Ground-state bootstrap of an anharmonic well in a magnetic field

A spinless particle of unit mass and charge moves in ℝ², with ħ = 1, in a uniform field B = 4 across the plane. H = ½(p − A)² + V, with A = ½B(−y, x) and
  V = −2(x² + y²) − 0.1(x² + y²)² − 0.5x²y² + 0.25(x² + y²)³.
Bound the ground energy E₀ on both sides.

Bounds, including those on V and trial energies, are rounded outwards (lower ones down, upper ones up). Widths, growth factors and percentages come from the printed numbers, and keep two significant digits.

Expanded,
  H = 0.5p_x² + 0.5p_y² − 2xp_y + 2yp_x + 0.25x⁶ + 0.75x⁴y² + 0.75x²y⁴ + 0.25y⁶ − 0.1x⁴ − 0.7x²y² − 0.1y⁴.
Means are averaged over the symmetries (x, y) → (−x, −y); y → −y with complex conjugation; (x, y) → (y, −x). The equations of motion are
  i[H, x] = p_x + 2y
  i[H, y] = p_y − 2x
  i[H, p_x] = 2p_y − 1.5x⁵ − 3x³y² − 1.5xy⁴ + 0.4x³ + 1.4xy²
  i[H, p_y] = −2p_x − 1.5x⁴y − 3x²y³ − 1.5y⁵ + 1.4x²y + 0.4y³
and stationarity gives
  O = xp_x: ⟨p_x²⟩ + 2⟨xp_y⟩ + 2⟨yp_x⟩ − 1.5⟨x⁶⟩ − 3⟨x⁴y²⟩ − 1.5⟨x²y⁴⟩ + 0.4⟨x⁴⟩ + 1.4⟨x²y²⟩ = 0
  O = yp_y: ⟨p_y²⟩ − 2⟨xp_y⟩ − 2⟨yp_x⟩ − 1.5⟨x⁴y²⟩ − 3⟨x²y⁴⟩ − 1.5⟨y⁶⟩ + 1.4⟨x²y²⟩ + 0.4⟨y⁴⟩ = 0
No operator lowers the ground energy, so ⟨O†[H, O]⟩ ≥ 0:
  O = x − iy: −⟨xp_y⟩ + ⟨yp_x⟩ + 2⟨x²⟩ + 2⟨y²⟩ + 1 ≥ 0
  O = p_x + ip_y: −2⟨p_x²⟩ − 2⟨p_y²⟩ + 1.5⟨x⁵p_y⟩ − 1.5⟨x⁴yp_x⟩ + 3⟨x³y²p_y⟩ − 3⟨x²y³p_x⟩ + 1.5⟨xy⁴p_y⟩ − 1.5⟨y⁵p_x⟩ − 0.4⟨x³p_y⟩ + 1.4⟨x²yp_x⟩ − 1.4⟨xy²p_y⟩ + 0.4⟨y³p_x⟩ + 4.5⟨x⁴⟩ + 9⟨x²y²⟩ + 4.5⟨y⁴⟩ − 1.3⟨x²⟩ − 1.3⟨y²⟩ ≥ 0
  O = p_x − ip_y: 2⟨p_x²⟩ + 2⟨p_y²⟩ − 1.5⟨x⁵p_y⟩ + 1.5⟨x⁴yp_x⟩ − 3⟨x³y²p_y⟩ + 3⟨x²y³p_x⟩ − 1.5⟨xy⁴p_y⟩ + 1.5⟨y⁵p_x⟩ + 0.4⟨x³p_y⟩ − 1.4⟨x²yp_x⟩ + 1.4⟨xy²p_y⟩ − 0.4⟨y³p_x⟩ + 4.5⟨x⁴⟩ + 9⟨x²y²⟩ + 4.5⟨y⁴⟩ − 1.3⟨x²⟩ − 1.3⟨y²⟩ ≥ 0
  O = p_x − ix: −⟨p_x²⟩ + 2⟨xp_y⟩ − 2⟨yp_x⟩ − 1.5⟨x⁶⟩ − 3⟨x⁴y²⟩ − 1.5⟨x²y⁴⟩ + 4.15⟨x⁴⟩ + 5.9⟨x²y²⟩ + 0.75⟨y⁴⟩ − 0.6⟨x²⟩ − 0.7⟨y²⟩ + 0.5 ≥ 0
  O = p_y − iy: −⟨p_y²⟩ + 2⟨xp_y⟩ − 2⟨yp_x⟩ − 1.5⟨x⁴y²⟩ − 3⟨x²y⁴⟩ − 1.5⟨y⁶⟩ + 0.75⟨x⁴⟩ + 5.9⟨x²y²⟩ + 4.15⟨y⁴⟩ − 0.7⟨x²⟩ − 0.6⟨y²⟩ + 0.5 ≥ 0
Products of x and p are Weyl-ordered.

The lowest Landau level and V ≥ −2.902, which a sum of squares proves, give E₀ ≥ −0.902. With mixed moments, H equals −0.5 + Σ v†Gv, where the positive pivots of G's Gaussian elimination show that it is a sum of squares:
  v = (y², x², 1), G = [0.728, 0.384, −1.059; 0.384, 0.214, −0.5695; −1.059, −0.5695, 1.592], pivots ≈ 0.73, 0.011, 0.041
    v†Gv = 0.214x⁴ + 0.768x²y² + 0.728y⁴ − 1.139x² − 2.118y² + 1.592
  v = (p_y, ip_x, iy³, ix²y, x³, iy, x), G = [0.5, −0.395, −0.214, −0.332, 0, −0.431, −1; −0.395, 0.5, 0, 0, 0.213, 1, 0.661; −0.214, 0, 0.25, 0.375, −0.193, −0.414, 0.546; −0.332, 0, 0.375, 0.75, −0.299, −0.734, 0.848; 0, 0.213, −0.193, −0.299, 0.25, 0.75, −0.157; −0.431, 1, −0.414, −0.734, 0.75, 2.76, 0.403; −1, 0.661, 0.546, 0.848, −0.157, 0.403, 2.11], pivots ≈ 0.50, 0.19, 0.0063, 0.16, 0.0083, 0.0053, 0.0073
    v†Gv = 0.5p_x² + 0.5p_y² − 2xp_y + 2yp_x + 0.25x⁶ + 0.75x⁴y² + 0.75x²y⁴ + 0.25y⁶ − 0.314x⁴ − 1.468x²y² − 0.828y⁴ + 1.139x² + 2.118y² − 1.092
So E₀ ≥ −0.5.

By themselves, squares O†O with O above weight 3 add nothing, since their leading terms can't cancel. They count in the rows that impose both ⟨O†O⟩ ≥ 0 and ⟨O†[H, O]⟩ ≥ 0. The weights are 1 for x and y and 3 for each momentum. The table has the least and greatest ⟨H⟩ that the constraints allow, for all O up to a weight, from exactly checked semidefinite duals. The width between them is relative to E₀ − min V ≈ 3.05.

constraints | free moments | lower | upper | width | seconds
squares only | 9 | −0.41 | none | — | 0.01
both, weight 3 | 11 | −0.41 | 1.10 | 0.50 | 0.06
both, weight 4 | 18 | 0.04 | 1.01 | 0.32 | 0.1
both, weight 5 | 28 | 0.127 | 0.58 | 0.15 | 0.3
both, weight 6 | 37 | 0.136 | 0.38 | 0.080 | 0.9
both, weight 7 | 52 | 0.137 | 0.193 | 0.018 | 2
both, weight 8 | 67 | 0.1442 | 0.180 | 0.012 | 6
both, weight 9 | 86 | 0.1477516 | 0.165 | 0.0057 | 21
both, weight 10 | 106 | 0.14775301 | 0.1477545 | 4.9×10⁻⁷ | 69

A trial state with 46 oscillator states a mode gives E₀ ≤ 0.14775302. With constraints left out at weight 8, each bound's distance from the opposite end of the best interval, [0.14775301, 0.14775302], grows by the factor in brackets:

restriction | lower | upper
momenta appear in no product | 0.006 (×40) | 0.90 (×23)
no product of two momenta | 0.137 (×3.0) | 0.33 (×5.7)
no O above weight 3 mixes variables | 0.081 (×19) | 0.75 (×19)
⟨O†[H, O]⟩ ≥ 0 only to weight 7, stationarity kept | 0.1381 (×2.7) | 0.181 (×1.0)
⟨O†O⟩ only to weight 7 | 0.1378 (×2.8) | 0.184 (×1.1)

With ⟨H⟩ at most the trial state's energy, the constraints bound other means, beside uncertified values.

mean of | certified at weight 8 | an optimum with squares only
L = xp_y − yp_x | [2.01, 2.31] | 2.82
x² + y² | [1.446, 1.527] | 1.80
(x² + y²)² | [2.60, 2.86] | 3.23

The trial states (x + iy)ᵐ exp(−(x² + y²)/4v) have energies
  m = 0: 0.25/v − 1.3v² + 12v³ ≤ 1.040 at v = 0.31
  m = 1: 0.5/v − 2 − 3.9v² + 48v³ ≤ 0.504 at v = 0.26
  m = 2: 0.75/v − 4 − 7.8v² + 120v³ ≤ 0.309 at v = 0.23
  m = 3: 1/v − 6 − 13v² + 240v³ ≤ 0.400 at v = 0.2
At B = 0, weight 8 and a trial state put the ground energy in [−0.966390, −0.966389], so the diamagnetic shift is in [1.11414201, 1.11414302]. Keeping the zero-field state adds B²⟨x² + y²⟩/8 ≈ 2.65, which is 140% above the shift's upper bound. In other fields, at weight 8:

B | E₀ | ⟨xp_y − yp_x⟩
2 | [−0.543, −0.495] | [0.92, 1.05]
6 | [0.943, 0.985] | [3.46, 4.44]
8 | [1.814, 1.857] | [5.23, 6.19]